12 repelling beads joined by 16 springs

Classical beads a to l move in three dimensions. Each of the springs ab, bc, bf, bg, cd, ch, cl, de, dh, dk, ef, fg, fk, gh, gj, hi has the energy r²/2, and each of the 66 pairs of beads adds 1/r², r being their distance. Springs can cross. Enclose the lowest energy E₀.

Bounds are rounded outwards (lower ones down, upper ones up), the best c down, and energies in other dimensions up. Unless stated otherwise, gaps come from the printed bounds, and shares of the gap are rounded so that they add up.

For any w > 0, 1/r² ≥ m(w) − wr²/2 with m = √(2w), and equality at w = 2/r⁴. Giving each pair a weight w leaves Σ m(w) plus a quadratic form in the positions, with the matrix Ω = L − L(w), where L is the springs' graph Laplacian and L(w) that of the weights. So Ω ⪰ 0 proves E₀ ≥ Σ m(w).

Equal weights. The degrees are 1, 4, 4, 4, 2, 4, 4, 4, 1, 1, 2, 1, and det(λ − L) = λ(λ − 2)(λ² − 5λ + 3)(λ² − 7λ + 5)(λ³ − 9λ² + 21λ − 10)(λ³ − 9λ² + 21λ − 12). Its lowest nonzero root, 0.63853, must cover the eigenvalue 12w of L(w), so w = 0.05321 (rounded down) and E₀ ≥ 21.53.

Paths. There are 16, 28, 20, 2 pairs at graph distances D = 1, 2, 3, 4. Try w = c/D⁴. By Cauchy–Schwarz a pair's r² is at most D times the sum of r² along a shortest path, so it loads each spring there by c/D³, shared equally among such paths. The loads, divided by c, are
bc gh: 1 + 5/8 + 5/27 + 1/64 = 1.8258
ab cl gj hi: 1 + 3/8 + 6/27 + 1/64 = 1.6128
bf cd dh fg: 1 + 4/8 + 3/27 = 1.6111
bg ch: 1 + 3/8 + 3/27 + 1/64 = 1.5017
de dk ef fk: 1 + 3/8 + 2/27 = 1.4491
Loads up to 1 keep Ω ⪰ 0, so c ≈ 0.5477. The unrounded c gives m ≈ 1.04662, 0.26165, 0.11629, 0.06541 and E₀ ≥ 26.52. Testing Ω directly allows c = 0.6844, for 29.65.

Free weights. E is convex in the Gram matrix of the beads, so its minimum in 11 dimensions is easy to find, and its unrounded distances give the best w, here rounded down.
pairs | D | r | w | m | r in 3D
ab cl gj hi | 1 | 1.378 | 0.554 | 1.0526 | 1.38
bc gh | 1 | 1.517 | 0.377 | 0.8683 | 1.52
bf cd dh fg | 1 | 1.390 | 0.535 | 1.0344 | 1.40
bg ch | 1 | 1.349 | 0.603 | 1.0982 | 1.33
de dk ef fk | 1 | 1.374 | 0.561 | 1.0592 | 1.38
ac bl gi hj | 2 | 2.604 | 0.0434 | 0.2946 | 2.61
af di dl fj | 2 | 2.514 | 0.0501 | 0.3165 | 2.53
ag bj ci hl | 2 | 2.500 | 0.0511 | 0.3197 | 2.48
bd cf dg fh | 2 | 2.101 | 0.102 | 0.4517 | 2.11
be bk ce ck eg eh gk hk | 2 | 2.350 | 0.0656 | 0.3622 | 2.16–2.60
bh cg | 2 | 2.030 | 0.117 | 0.4837 | 2.02
df | 2 | 1.637 | 0.278 | 0.7457 | 1.63
ek | 2 | 1.635 | 0.279 | 0.7470 | 1.56
ad dj fi fl | 3 | 3.404 | 0.0148 | 0.1720 | 3.41
ae ak ei ej el ik jk kl | 3 | 3.479 | 0.0136 | 0.1649 | 3.16–3.86
ah bi cj gl | 3 | 3.337 | 0.0161 | 0.1794 | 3.32
aj il | 3 | 3.225 | 0.0184 | 0.1918 | 3.18
al ij | 3 | 3.219 | 0.0186 | 0.1929 | 3.23
ai jl | 4 | 4.556 | 0.00464 | 0.0963 | 4.53
Ω has the diagonal 0.202, 1.47, 1.47, 1.196, 0.282, 1.196, 1.47, 1.47, 0.202, 0.202, 0.282, 0.202, and exact elimination finds only the positive pivots 0.202, 0.484, 0.887, 1.04, 0.07, 0.133, 0.394, 0.145, 0.003, 0.001, 0.001. So E₀ ≥ 31.09. Weights of 14 digits (0.02 s) give 31.120, and with the best of 150 descents in 3D,
31.120 ≤ E₀ ≤ 31.204.

Relative to the upper bound, the gap is 31% with equal weights, 15% with paths, 5.0% with the best c and 0.27% with free weights. The relaxed optimum spans 4 dimensions (numerically), with Σx² = 14.0, 12.2, 10.3, 1.34 along its principal axes. The trial has Σx² = 14.1, 13.1, 11.0. Of the gap, from unrounded values, 1.2% is the quadratic form Ω, and the tangents lose 98.8%, led by the rows of be (59.8%), ae (32.5%) and ek (4.5%). The best energies found in 1D (61.353) and in 2D (34.149) obey the same bound.